A one-dimensional cluster A₃B₃ with contact forces

The real line holds three bosons A of mass 3 and three bosons B of mass 1. H = Σpᵢ²/2mᵢ + Σgᵢⱼδ(xᵢ − xⱼ) over 15 pairs (ħ = 1), where g(AA) = −1, g(AB) = −1 and g(BB) = 2. Is A₃B₃ stable, and where is the bottom E of its spectrum?

Decimal bounds are rounded outwards (lower ones down, upper ones up). Percentages come from the printed bounds.

A pair of reduced mass μ has the cusp exp(−κ|x|), with κ = −μg: κ(AA) = 1 × 3/2 = 3/2, κ(AB) = 1 × 3/4 = 3/4 and κ(BB) = −2 × 1/2 = −1. So A₂ is bound at −½ × 3/2 × 1 = −3/4 and AB is bound at −½ × 3/4 × 1 = −3/8.

Hall–Post: the internal kinetic energy is the sum of the pairs' relative ones with weights (mᵢ + mⱼ)/12, and each weight divides that pair's energy. Dropping the BB repulsion leaves E ≥ −3 × (3/4)/(1/2) − 9 × (3/8)/(1/3) = −117/8 = −14.6250.

Barta: E is at least the least Hψ/ψ of any positive ψ. The product ψ of the 15 cusps cancels every δ, and decays in each gap at the rate a = Σκ of the pairs spanning it. With vᵢ = −∂ᵢ ln ψ/mᵢ, the ten orderings up to reflection have
ordering | a | v | Hψ/ψ = −Σ½mv² | probability, rounded to sum to 1
AAABBB | 21/4, 15/2, 27/4, 5/2, 1/4 | −7/4, −3/4, 1/4, 17/4, 9/4, 1/4 | −137/8 | 0.0100
AABABB | 21/4, 15/2, 19/4, 5/2, 1/4 | −7/4, −3/4, 11/4, 3/4, 9/4, 1/4 | −101/8 | 0.0142
AABBAB | 21/4, 15/2, 19/4, 4, 1/4 | −7/4, −3/4, 11/4, 3/4, 5/4, 1/4 | −95/8 | 0.0088
AABBBA | 21/4, 15/2, 19/4, 4, 21/4 | −7/4, −3/4, 11/4, 3/4, −5/4, 7/4 | −119/8 | 0.0004
ABAABB | 21/4, 4, 19/4, 5/2, 1/4 | −7/4, 5/4, −1/4, 3/4, 9/4, 1/4 | −71/8 | 0.0265
ABABAB | 21/4, 4, 19/4, 4, 1/4 | −7/4, 5/4, −1/4, 3/4, 5/4, 1/4 | −65/8 | 0.0166
ABABBA | 21/4, 4, 19/4, 4, 21/4 | −7/4, 5/4, −1/4, 3/4, −5/4, 7/4 | −89/8 | 0.0008
ABBAAB | 21/4, 4, 19/4, 4, 1/4 | −7/4, 5/4, −3/4, 1/4, 5/4, 1/4 | −65/8 | 0.0166
BAAABB | 1/4, 4, 19/4, 5/2, 1/4 | −1/4, −5/4, −1/4, 3/4, 9/4, 1/4 | −47/8 | 0.5576
BAABAB | 1/4, 4, 19/4, 4, 1/4 | −1/4, −5/4, −1/4, 3/4, 5/4, 1/4 | −41/8 | 0.3485
The least value, in AAABBB, proves E ≥ −137/8 = −17.1250. The probabilities go as 1/Πa, and averaging with their unrounded values gives E ≤ −6.0367.

The v need not be a gradient. Squaring ∂ᵢ + mᵢvᵢ proves E ≥ −max Σ½mv² whenever the separation speeds of two neighbours, before and after their exchange, add up to at least −2g: 2 for AA, 2 for AB and −4 for BB. The optimum rounds to this, with v reversed and negated in mirror images.
ordering | v | Σ½mv²
AAABBB | −1.37, −0.37, 0.63, 2.67, 0.67, 0 | 7.40495
AABABB | −1.5, −0.5, 1.11, 1.07, 1.63, −0.01 | 7.4119
AABBAB | −1.46, −0.46, 1.74, −0.26, 1.18, 0.75 | 7.43225
AABBBA | −1.15, −0.15, 2.43, 0.43, −1.57, 0.86 | 7.40425
ABAABB | −1.61, −0.35, 0.04, 1.04, 1.93, 0 | 7.43665
ABABAB | −1.68, 0.09, −0.11, 0.23, 1.34, 0.97 | 7.4461
ABABBA | −1.52, 0.57, −0.01, 0.99, −1.01, 1.36 | 7.4027
ABBAAB | −1.49, 0.55, −1.45, 0.21, 1.21, 1.12 | 7.42215
BAAABB | −1.83, −1.09, −0.09, 0.91, 2.31, 0.31 | 7.427
BAABAB | −1.49, −1.26, −0.26, 0.74, 1.34, 1.3 | 7.40505
In BAAABB, for instance, BA has 0.74 + 1.26 = 2 with ABAABB, AA has 2 × 1 = 2, AB has 1.4 + 0.6 = 2 with BAABAB and BB has 2 × (−2) = −4. Hence E ≥ −7.4461.

For an upper bound, let the rate in a gap depend freely on the two groups that it separates: a = 4.8 for A–A₂B₃, 0.91 for B–A₃B₂, 6.8 for A₂–AB₃, 4.6 for AB–A₂B₂, 2.9 for B₂–A₃B, 5.7 for A₃–B₃ and 5.3 for A₂B–AB₂.
ordering | probability | v | Σ½mv² | contacts Σga
AAABBB | 0.0492 | −1.6, −2/3, 11/30, 2.8, 1.99, 0.91 | 11.02 | −4.8 − 6.8 − 5.7 + 5.8 + 1.82 = −9.68
AABABB | 0.0529 | −1.6, −2/3, 1.5, 0.8, 1.99, 0.91 | 8.986 | −4.8 − 6.8 − 5.3 − 2.9 + 1.82 = −17.98
AABBAB | 0.0333 | −1.6, −2/3, 1.5, 0.7, 1.23, 0.91 | 8.560 | −4.8 − 6.8 + 10.6 − 4.6 − 0.91 = −6.51
AABBBA | 0.0063 | −1.6, −2/3, 1.5, 0.7, −0.2, 1.6 | 9.737 | −4.8 − 6.8 + 10.6 + 9.2 − 4.8 = 3.4
ABAABB | 0.0782 | −1.6, 0.2, −7/30, 0.8, 1.99, 0.91 | 7.296 | −4.8 − 4.6 − 5.3 − 2.9 + 1.82 = −15.78
ABABAB | 0.0493 | −1.6, 0.2, −7/30, 0.7, 1.23, 0.91 | 6.870 | −4.8 − 4.6 − 5.3 − 4.6 − 0.91 = −20.21
ABABBA | 0.0093 | −1.6, 0.2, −7/30, 0.7, −0.2, 1.6 | 8.047 | −4.8 − 4.6 − 5.3 + 9.2 − 4.8 = −10.3
ABBAAB | 0.0493 | −1.6, 0.2, −0.7, 7/30, 1.23, 0.91 | 6.870 | −4.8 + 9.2 − 5.3 − 4.6 − 0.91 = −6.41
BAAABB | 0.4123 | −0.91, −1.23, −7/30, 0.8, 1.99, 0.91 | 6.119 | −0.91 − 4.6 − 5.3 − 2.9 + 1.82 = −11.89
BAABAB | 0.2599 | −0.91, −1.23, −7/30, 0.7, 1.23, 0.91 | 5.693 | −0.91 − 4.6 − 5.3 − 4.6 − 0.91 = −16.32
The unrounded entries give E ≤ −6.7186, and sums of 3, 8 and 24 such functions, which lack in–out correlation between identical particles, give −6.7309, −6.7659 and −6.7842 (1.3 s).

Against E ≤ −6.7842, relative gaps are 116% for Hall–Post, 152% for Barta and 9.4% for the unrounded v, whose bound is −7.4202 (40 ms). Dropping the BB repulsion lowers that to −10.884.

The same bound on the fragments gives thresholds of at least −6.8062 for B + A₃B₂, at least −5.5416 for B₂ + A₃B, −3 for A₃ + B₃, at least −2.9031 for AB + A₂B₂, at least −2.8160 for A + A₂B₃, at least −2.5498 for A₂B + AB₂ and at least −1.4426 for A₂ + AB₃. The upper bound is not below the value for B + A₃B₂, so stability is left open.